Two-electron density-matrix bounds for singlet MgBe, (4e, 8o)

The bond length is set to 3.06 Å. H is the Coulomb Hamiltonian of 4 electrons in the 8 natural orbitals of a ¹A₁ CASSCF/cc-pVDZ solution, with 6 inner orbitals (4 a₁, 1 b₁, 1 b₂) kept full. This finite model is defined by its integrals in double precision, and its lower bounds say nothing about the continuum.

Orbitals (C2v labels; main atomic weights):
1 (a₁): σ; Mg 3s 74%, Be 2s 24%
2 (a₁): σ*; Be 2s 74%, Mg 3s 24%
3 (a₁): σ; Be 2p 62%, Mg 3p 35%
4 (b₁), 5 (b₂): π; Be 2p 85%, Mg 3p 14%
6 (b₁), 7 (b₂): π*; Mg 3p 82%, Be 2p 15%
8 (a₁): σ*; Mg 3p 59%, Be 2p 36%

The determinant Φ with occupations |22000000⟩ lies at −214.1725 hartree. E is H's lowest singlet eigenvalue, in millihartree (mEh) from there, and −E will be called the correlation energy. How closely does each positivity condition bound E, and what does it forbid?

Energy bounds are rounded outwards (lower ones down, upper ones up). The gaps and percentages that follow come from the printed numbers, and are rounded down where marked ≥.

⟨H⟩ is linear in the one- and two-electron density matrices (the moments), so its minimum under conditions that every state obeys is a lower bound, here certified in interval arithmetic. The minimizing moments are called the optimum. With annihilators a, occupations n = a†a and their total N, ⟨B†B⟩ ≥ 0 for any linear combination B of monomials aa (D), a†a† (Q) or a†a (G). For aaa (T1) or a†aa (T2), the three-electron terms cancel in ⟨B†B + BB†⟩ ≥ 0. The moments are spin-invariant, and obey the sum rules ⟨X(N − 4)⟩ = ⟨XS_z⟩ = 0 for X = 1 or a†a. So the 4 electrons form 3 singlet and 3 triplet pairs, and the 12 holes 21 and 45. The 352 distinct moments fill blocks of these sizes.
operators | A₁ | A₂ | B₁ | B₂
D, Q, spin 0 | 16 | 4 | 8 | 8
D, Q, spin 1 | 8 | 4 | 8 | 8
G, spin 0 | 24 | 8 | 16 | 16
G, spin 1 | 24 | 8 | 16 | 16
T1, spin 1/2 | 52 | 32 | 42 | 42
T1, spin 3/2 | 12 | 16 | 14 | 14
T2, spin 1/2 | 160 | 96 | 128 | 128
T2, spin 3/2 | 64 | 48 | 56 | 56

H couples Φ by V = 56 mEh to a function with occupations |20200000⟩ that lies Δ = 258 above it, so those two alone reach about Δ/2 − √(V² + Δ²/4) = −12. Full CI (104 ¹A₁ functions) gives a state Ψ with the leading weights |22000000⟩ 0.832, |20200000⟩ 0.030, |20020000⟩ 0.017, |20002000⟩ 0.017, |11100001⟩ 0.015, |11010100⟩ 0.0090 and occupations 1.869, 1.782, 0.095, 0.068, 0.068, 0.047, 0.047, 0.025. Ψ proves E ≤ −74.9622 and is numerically exact, so a lower bound's gap to that is its own slack. Among cheaper upper bounds, CISD (35 functions) gives −69.7 and CISDT (71 functions) gives −70.0.

In the ladder, Pauli caps each spin orbital at one electron. An eigenvalue is the least value of a condition's mean square over B with coefficients of norm 1, and the last column has those below −10⁻⁵ of the next two conditions, at each optimum.
conditions | E ≥ | gap | gap over −E | seconds | eigenvalues
D | −345 | 270.0378 | 360% | 0.06 | Q −0.95, G −2.0
D+Pauli | −345 | 270.0378 | 360% | 0.06 | Q −0.95, G −2.0
DQ | −158.9 | 83.9378 | 112% | 0.09 | G −0.44, T1 −0.17
DG | −78.58 | 3.6178 | 4.8% | 0.1 | Q −0.0087, T1 −0.012
DQG | −78.53 | 3.5678 | 4.8% | 0.1 | T1 −0.013, T2 −0.021
DQG+T1 | −78.06 | 3.0978 | 4.1% | 0.3 | T2 −0.011
DQG+T2 | −75.0671 | 0.1049 | 0.14% | 1.7 | –
DQG+T1+T2 | −75.0671 | 0.1049 | 0.14% | 1.5 | –

The D+Pauli optimum violates Q, for example on orbitals 1 [σ] and 2 [σ*]. Take B₁ = a†₂↑a†₂↓ and B₂ = a†₁↑a†₁↓.
rounded mean of | Ψ | D+Pauli
B₁†B₁ = (1−n₂↑)(1−n₂↓) = 1 − n₂↑ − n₂↓ + n₂↑n₂↓ | 0.082 | 0.223
B₂†B₂ = (1−n₁↑)(1−n₁↓) = 1 − n₁↑ − n₁↓ + n₁↑n₁↓ | 0.038 | 0.204
B₁†B₂ = a₂↓a₂↑a†₁↑a†₁↓ = a†₁↑a†₁↓a₂↓a₂↑ | 0.031 | −1.105
In the last column the cross term's size exceeds the Cauchy–Schwarz limit √(0.223×0.204) = 0.213. For B = B₁ + B₂, ⟨B†B⟩ = 0.223 + 0.204 − 2×1.105 = −1.783, against 0.182 in Ψ. In all, Q closes 69% of the D+Pauli gap. Imposing this 2×2 block alone gives E ≥ −260.7, or 45% of the gain from Q. All of Q on these 2 orbitals gives E ≥ −208.5, or 73% of that gain.

The DQ optimum violates G, for example on orbitals 1 [σ] and 2 [σ*]. Take B₁ = a†₂↓a₁↓ and B₂ = a†₁↑a₂↑.
rounded mean of | Ψ | DQ
B₁†B₁ = n₁↓(1−n₂↓) = n₁↓ − n₁↓n₂↓ | 0.101 | 0.078
B₂†B₂ = (1−n₁↑)n₂↑ = n₂↑ − n₁↑n₂↑ | 0.057 | 0.022
B₁†B₂ = a†₁↓a₂↓a†₁↑a₂↑ = a†₁↑a†₁↓a₂↓a₂↑ | 0.031 | −0.216
In the last column the cross term's size exceeds the Cauchy–Schwarz limit √(0.078×0.022) = 0.041. For B = B₁ + B₂, ⟨B†B⟩ = 0.078 + 0.022 − 2×0.216 = −0.332, against 0.220 in Ψ. In all, G closes 96% of the DQ gap. Imposing this 2×2 block alone gives E ≥ −155.9, or 3.7% of the gain from G. All of G on these 2 orbitals gives E ≥ −154.5, or 5.5% of that gain.

Q closes 1.4% of the DG gap. Its eigenvalue −0.0087 at that optimum belongs to B = 0.85 a†₁↑a†₁↓ + 0.40 a†₂↑a†₂↓ + 0.15 a†₃↑a†₃↓ + 0.11 a†₂↑a†₃↓ − 0.11 a†₂↓a†₃↑ + …

T1 closes 13% of the DQG gap. Its eigenvalue −0.013 at that optimum belongs to B = 0.71 a₃↑a₂↓a₁↑ − 0.57 a₃↑a₂↑a₁↓ − 0.19 a₃↑a₁↓a₁↑ + 0.16 a₃↑a₂↓a₂↑ + 0.15 a₃↓a₃↑a₂↑ + …

The DQG optimum violates T2, for example on orbitals 1 [σ], 4 [π] and 6 [π*]. Take B₁ = a†₆↓a₄↑a₁↑ and B₂ = a†₄↓a₄↑a₁↑ (braces are anticommutators).
rounded mean of | Ψ | DQG
{B₁†, B₁} = n₁↑n₄↑(1−n₆↓) + (1−n₁↑)(1−n₄↑)n₆↓ = n₆↓ + n₁↑n₄↑ − n₁↑n₆↓ − n₄↑n₆↓ | 0.0291 | 0.0233
{B₂†, B₂} = n₁↑n₄↑(1−n₄↓) + (1−n₁↑)(1−n₄↑)n₄↓ | 0.0056 | 0.0044
{B₁†, B₂} = −[n₁↑n₄↑ − (1−n₁↑)(1−n₄↑)]a†₄↓a₆↓ = (1 − n₁↑ − n₄↑)a†₄↓a₆↓ | −0.0108 | −0.0118
In the last column the cross term's size exceeds the Cauchy–Schwarz limit √(0.0233×0.0044) = 0.0101. For B = B₁ + 2B₂, ⟨B†B + BB†⟩ = 0.0233 + 4×0.0044 − 4×0.0118 = −0.0063, against 0.0083 in Ψ. In all, T2 closes 97% of the DQG gap. Imposing this 2×2 block alone gains next to nothing. All of T2 on these 3 orbitals gives E ≥ −78.47, or 1.7% of the gain from T2.

The DQG+T1 optimum violates T2, for example on orbitals 1, 3 [σ] and 8 [σ*]. Take B₁ = a†₈↓a₈↑a₁↑ and B₂ = a†₃↓a₃↑a₁↑.
rounded mean of | Ψ | DQG+T1
{B₁†, B₁} = n₁↑n₈↑(1−n₈↓) + (1−n₁↑)(1−n₈↑)n₈↓ = n₈↓ + n₁↑n₈↑ − n₁↑n₈↓ − n₈↑n₈↓ | 0.0115 | 0.0111
{B₂†, B₂} = n₁↑n₃↑(1−n₃↓) + (1−n₁↑)(1−n₃↑)n₃↓ | 0.0042 | 0.0022
{B₁†, B₂} = [n₁↑ + (1−n₁↑)]a†₃↓a†₈↑a₈↓a₃↑ = a†₃↓a†₈↑a₈↓a₃↑ | −0.0066 | −0.0058
In the last column the cross term's size exceeds the Cauchy–Schwarz limit √(0.0111×0.0022) = 0.0049. For B = B₁ + 2B₂, ⟨B†B + BB†⟩ = 0.0111 + 4×0.0022 − 4×0.0058 = −0.0033, against 0.0019 in Ψ. In all, T2 closes 97% of the DQG+T1 gap. Imposing this 2×2 block alone gains next to nothing. All of T2 on these 3 orbitals gives E ≥ −78.02, or 1.3% of the gain from T2.

The optima's moments, here and above, are uncertified. In this selection, n with no arrow counts both spins, and S is an orbital's spin.
rounded mean of | Ψ | DQG+T1+T2 | DQG+T1 | DQG | DQ
n₁ | 1.869 | 1.868 | 1.853 | 1.853 | 1.446
n₂ | 1.782 | 1.781 | 1.771 | 1.770 | 1.335
n₃ | 0.095 | 0.095 | 0.107 | 0.111 | 0.196
n₄, n₅ | 0.068 | 0.068 | 0.072 | 0.072 | 0.241
n₆, n₇ | 0.047 | 0.047 | 0.048 | 0.047 | 0.225
n₈ | 0.025 | 0.025 | 0.029 | 0.028 | 0.089
a†₃↑a†₃↓a₂↓a₂↑ | −0.166 | −0.166 | −0.182 | −0.184 | −0.024
a†₄↑a†₄↓a₂↓a₂↑ | −0.126 | −0.126 | −0.116 | −0.118 | 0.118
a†₆↑a†₆↓a₁↓a₁↑ | −0.081 | −0.080 | −0.075 | −0.075 | 0.094
S₁·S₂ | −0.036 | −0.036 | −0.026 | −0.015 | 0.009
S₄·S₆ | −0.010 | −0.010 | −0.010 | −0.010 | −0.041

So −75.0671 ≤ E ≤ −74.9622. CISD provably holds at least 69.7/78.53 ≥ 88.7% of the correlation energy by DQG, and 69.7/75.0671 ≥ 92.8% by DQG+T1+T2.